An electron and a repulsive charge in a hard sphere with an electric field and a magnetic field

In atomic units and without spin, H = ½(p + A)² + 1/r + 6z, with A = 4(−y, x, 0), in the continuum ball r < 1, with ψ = 0 at its wall. Enclose E, the lowest level with L_z = 0. Levels are counted within that sector.

Bounds are rounded outwards (lower ones and floors down, upper ones up). Gaps come from the printed numbers.

Split off U = 6z + 8(x² + y²), which is at least −6 in the ball. The rest, including 4L_z, separates, and local energies bound its first levels:
level | orbital | at least | with U = −6
1 | 1s | 7.27 | 1.27
2 | 2p | 11.92 | 5.92
3 | 3d | 18.23 | 12.23
4 | 2s | 22.79 | 16.79

Try f = (1 − r)Y(0, 0), where Y(ℓ, m) are normalized spherical harmonics with Condon–Shortley signs.
  zY(0, 0) = r[(√3/3)Y(1, 0)], and ⟨r⟩ = 1/2.
  (x² + y²)Y(0, 0) = r²[(2/3)Y(0, 0) − (2√5/15)Y(2, 0)], and ⟨r²⟩ = 2/7.
With ⟨½p²⟩ = 5 and ⟨1/r⟩ = 5/2, E ≤ 5 + 2.5 + 32/21 ≤ 9.03, and the variance is 17.40. Temple's bound E ≥ ⟨H⟩ − variance/(ρ − ⟨H⟩) needs a floor ρ under level 2 but above ⟨H⟩, and 5.92 is too low.

To raise it, replace U by sU − 6(1 − s), so that every level rises with s. A floor ρ for one level then stays valid at larger s. There, each negative root of (H − ρ)v = μ(H − ρ)²v in a basis gives a floor ρ + 1/μ for one of the levels below (Lehmann). With 105 polynomials, and each s chosen beforehand from their Ritz values:
s | floor used | new floors, from level 1 | seconds, given the matrices
0.55 | 16.79 for level 4 | 5.18, 9.93, 16.43 | 0.005
1 | 16.43 for level 3 | 7.96, 13.27 | 0.004
With ρ = 13.27 as the floor for level 2, the single function f gives E ≥ 9.024 − 17.40/4.246 ≥ 4.9. Two orthogonal functions, each normalized, do better:
function | row of H | row of H² | coefficient
(1 − r)Y(0, 0) | 9.024, 1.852 | 98.83, 40.58 | 5
r(1 − r)Y(1, 0) | 1.852, 13.583 | 40.58, 226.60 | −1
That mixture has ⟨H⟩ ≈ 220.663/26 ≈ 8.487, ⟨H²⟩ ≈ 2291.55/26 ≈ 88.14 and variance 16.1, so 5.1 ≤ E ≤ 8.5.

Lehmann's lower bound is Temple's for the best mixture. Here it and Ritz's upper bound use polynomials in r, x, y and z that vanish at the wall, and Δ ≈ 5.31 is the distance to level 2.
degree | functions | Lehmann from 13.27 | Ritz | gap/Δ | seconds, given the matrices
1 | 1 | 4.9 | 9.1 | 0.79 | 0.003
2 | 3 | 5.4 | 8.4 | 0.56 | 0.003
3 | 6 | 7.87 | 8.02 | 0.028 | 0.003
4 | 10 | 7.927 | 7.968 | 0.0077 | 0.003
5 | 15 | 7.9594 | 7.9616 | 4.1e-4 | 0.003
7 | 28 | 7.961038 | 7.961089 | 9.6e-6 | 0.004
9 | 45 | 7.96108680 | 7.96108696 | 3.0e-8 | 0.004
The first floor, 5.92, is below E itself.

The best function has ⟨z⟩ ≈ −0.256 (f has 0) and ⟨x² + y²⟩ ≈ 0.165 (f has 0.190), and its largest weights are 0.8341 on Y(0, 0), 0.1478 on Y(1, 0), 0.0170 on Y(2, 0), 9.8e-4 on Y(3, 0) and 4.6e-5 on Y(4, 0) (uncertified).

Scaling the applied fields:
factor | steps in s | level 2's floor before | after | lower | upper
0.1 | 1 | 11.32 | 11.94 | 7.2828 | 7.2829
0.3 | 1 | 10.12 | 12.04 | 7.3495 | 7.3496
0.7 | 1 | 7.72 | 12.58 | 7.6486 | 7.6487
1 | 2 | 5.92 | 13.27 | 7.9610 | 7.9611
1.3 | 2 | 4.12 | 14.16 | 8.2943 | 8.2944